A ring of 17 squares around 1/3 of a flux quantum

A B C D ·
E ○ F G H
I ○ ○ J ·
K L M N ·
O P Q · ·

A flux f = 1/3 threads the hole ○, and the lettered unit squares are field-free, with Neumann walls. Bound the lowest eigenvalue λ₁ of the continuum magnetic Laplacian.

Bounds, including those on the difference between two levels, are rounded outwards (lower ones down, upper ones up). Gaps and that difference come from the printed bounds.

For an upper bound, let ψ have constant modulus, and let its phase change only across the strips from the hole to the outside: B, E, I and J of length 1; CF, LP and MQ of length 2; FGH of length 3. They cross at right angles in F, and add like resistors, to Σ1/length = 35/6, so λ₁ ≤ (2π/3)²/(17×35/6) ≤ 0.0443.

From below, split ψ into its means on the squares and a remainder, which costs at least π². That gives 1/λ₁ ≤ 1/a + 1/π², where a is the lowest level of the squares' graph Laplacian, with the phase 2π/3 on KL and OP. Less 0.0244, that matrix has these Gaussian pivots:

square | neighbours | diagonal | pivot
A | B E | 1.9756 | 1.976
B | A C | 1.9756 | 1.469
C | B D F | 2.9756 | 2.295
D | C G | 1.9756 | 1.540
E | A I | 1.9756 | 1.229
F | C G | 1.9756 | 1.386
G | D F H J | 3.9756 | 2.103
H | G | 0.9756 | 0.500
I | E K | 1.9756 | 1.097
J | G N | 1.9756 | 1.008
K | I L O | 2.9756 | 2.027
L | K M P | 2.9756 | 2.482
M | L N Q | 2.9756 | 2.573
N | J M | 1.9756 | 0.587
O | K P | 1.9756 | 1.351
P | L O Q | 2.9756 | 1.337
Q | M P | 1.9756 | 0.00072

All 17 are positive, so a > 0.0244 and λ₁ ≥ 0.0243. On Crouzeix–Raviart triangles of diameter h:

h | edges | Liu's bound | linear Ritz | gap/Ritz | time
1 | 116 | 0.0269 | 0.0336 | 20% | 10 ms
1/2 | 436 | 0.0285 | 0.0312 | 8.7% | 20 ms
1/4 | 1688 | 0.0292 | 0.0304 | 3.9% | 40 ms
1/8 | 6640 | 0.02956 | 0.02998 | 1.4% | 0.2 s

Given Liu's bound on a higher level, Lehmann–Goerisch with quartic elements encloses two.

f | graph bound | given | λ₁ | λ₂ | strips' bound
1/10 | 0.00223 | λ₃ ≥ 0.38 | 0.002737 to 0.002738 | 0.1879 to 0.1880 | 6π²/14875 ≤ 0.00399
1/5 | 0.00892 | λ₃ ≥ 0.413 | 0.01089 to 0.01090 | 0.1604 to 0.1605 | 24π²/14875 ≤ 0.0160
3/10 | 0.0197 | λ₃ ≥ 0.452 | 0.02424 to 0.02425 | 0.1287 to 0.1288 | 54π²/14875 ≤ 0.0359
1/3 | 0.0243 | λ₃ ≥ 0.464 | 0.02976 to 0.02977 | 0.1183 to 0.1184 | 8π²/1785 ≤ 0.0443
2/5 | 0.0344 | λ₃ ≥ 0.483 | 0.04205 to 0.04207 | 0.09864 to 0.09865 | 96π²/14875 ≤ 0.0637
9/20 | 0.0425 | λ₃ ≥ 0.493 | 0.05150 to 0.05151 | 0.08601 to 0.08602 | 243π²/29750 ≤ 0.0807
1/2 | 0.0475 | λ₃ ≥ 0.496 | 0.05688 to 0.05689 | 0.07955 to 0.07957 | 6π²/595 ≤ 0.0996

At f = 1/2 they avoid crossing by 0.0226 to 0.0227, and the lower quartic state has these probabilities, in percent and uncertified:

0.2 1.5 4.3 6.0   ·
0.3   ○ 5.6 7.0 7.8
2.5   ○   ○ 8.4   ·
5.8 7.6 8.9 9.2   ·
7.5 8.3 9.1   ·   ·